O(4) quantum rotors on the triangular lattice

Each site of the infinite triangular lattice has a unit vector n with 4 components, whose squared angular momentum L² has levels l(l + 2). A site has 6 neighbours.
H = ½ Σ L_i² − (1/3) Σ_⟨ij⟩ n_i·n_j.
Bound the ground-state energy per site, e.

Bounds are rounded outwards (lower ones down, upper ones up). Gaps come from the printed bounds.

Write the coupling as −n·γn, where the matrix γ has 1/6 on bonds. Then −1 ≤ γ ≤ 1, and dropping L² gives e ≥ −1. Next give each bond the share |γ_ij| of its ends' kinetic energy. Its ground state is rotation invariant, and there it is |γ_ij| times the pendulum L² − 2 cos θ, with cos θ = n_i·n_j, which is tridiagonal on the zonal harmonics C_l, since cos θ C_l = ((l + 2)C_(l+1) + l C_(l−1))/(2l + 2). Its off-diagonal entries are negative, so putting any positive numbers in place of the C_l bounds it by the least ratio of a row's value to its C_l. Successive ratios C_l/C_(l−1) = 0.157, 0.0809, 0.0534, 1, 1, … give at least −0.3141. The shares add up to ½ per site, so e ≥ −0.158.

Completing a square gives L_i² ≥ div F_i − F_i² for any tangent field F_i. For a matrix B = b(γ), let F_i be the part of (Bn)_i tangent to the sphere, and s = n_i·(Bn)_i. Then L_i² ≥ 3(B_ii − s) + s² − (Bn)_i², and s² − 3s ≥ −9/4. What is left of H is a quadratic form in unit vectors, which its extreme eigenvalue bounds, so
e ≥ (3/2) tr b − 9/8 − ½ max(b² + 2γ),
with the trace taken per site and the maximum over −1 ≤ γ ≤ 1. Closed walks give tr γ² = 6/6² = 1/6, tr γ³ = 12/6³ = 1/18, tr γ⁴ = 90/6⁴, tr γ⁵ = 360/6⁵ and tr γ⁶ = 2040/6⁶, while tr γ = 0.
b = 1.703 − 0.587γ has tr b = 1.703 and b² + 2γ = 2.900209 + 0.000678γ + 0.344569γ² ≤ 3.2455, so e ≥ −0.194.
b = 1.636 − 0.633γ − 0.177γ² has tr b = 1.6065 and b² + 2γ = 2.676496 − 0.071176γ − 0.178455γ² + 0.224082γ³ + 0.031329γ⁴ ≤ 2.6825, so e ≥ −0.057.
b = 1.622 − 0.62γ − 0.149γ² − 0.059γ³ has tr b ≈ 1.59389 and b² + 2γ = 2.630884 − 0.01128γ − 0.098956γ² − 0.006636γ³ + 0.095361γ⁴ + 0.017582γ⁵ + 0.003481γ⁶ ≤ 2.6313, so e ≥ −0.050.
The spherical model's b = √(2.55 − 2γ) has tr b ≥ 1.5707 by Gauss quadrature, so e ≥ −0.044.

From above, independent rotors with |ψ|² = exp(κ cos θ) have ⟨cos θ⟩ = m(κ) = I₂(κ)/I₁(κ) and energy (3/8)κm − m². No κ that was tried goes below 0. Let h = 2γn. The Jastrow state |ψ|² = exp(½β Σ n·h) has, by parts, the energy ((3/8)β − ½)⟨n·h⟩. Take β = 0.62. Given the neighbours, n·h has the mean |h|m(β|h|). As m(x)/x falls, |h| ≤ 2, and ⟨h²⟩ ≥ 2/3 by Griffiths' inequality, ⟨n·h⟩ ≥ (1/3)m(1.24) ≥ 0.09729, and e ≤ −0.026. Let |ψ|² be the distribution of the directions of Gaussian vectors, each component with covariance R = (2 + 1.6 − 2γ)^(−1/2). Their correlation ρ ≥ 0.0572 across bonds gives ⟨n_i·n_j⟩ = (9π/32)ρ ₂F₁(½, ½; 3; ρ²) ≥ 0.0505. The kinetic energy is ⅛ of the Fisher information under rotations, which forgetting the lengths can't raise. So it is at most (3/2)(R_ii (R⁻¹)_ii − 1) ≤ 0.0265, and e ≤ 0.0265 − 0.0505 ≤ −0.024.

The table collects the lower bounds, by the degree of b. Gaps to −0.026 are relative to the best trial state's |e|, 0.026.
method | e ≥ | gap | seconds
single bonds | −0.158 | 508% | –
degree 1 | −0.194 | 646% | 0.006
degree 2 | −0.057 | 119% | 0.009
degree 3 | −0.050 | 92% | 0.01
degree 5 | −0.045 | 73% | 0.01
degree 8 | −0.044 | 69% | 0.04
square root | −0.044 | 69% | 0.1
So −0.044 ≤ e ≤ −0.026. Second-order perturbation theory gives −(3 × 1/9)/12 ≈ −0.028, which isn't excluded. Spin waves give −1 + 3/2 × 1.369 ≈ 1.05, above a trial state.

With N components, the coupling scaled as N(N − 1), and the better lower bound's gap relative to the size of the upper bound:
N | factor | e ≥ (bonds) | e ≥ (square root) | e ≤ | state | gap
2 | 1/6 | −0.0268 | −0.0123 | −0.0044 | Jastrow | 180%
3 | 1/2 | −0.0791 | −0.0254 | −0.0130 | Jastrow | 95%
5 | 5/3 | −0.2601 | −0.0678 | −0.0432 | Jastrow | 57%
9 | 6 | −0.931 | −0.216 | −0.167 | Gaussian | 29%
16 | 20 | −3.081 | −0.677 | −0.587 | Gaussian | 15%
32 | 248/3 | −12.678 | −2.692 | −2.510 | Gaussian | 7.3%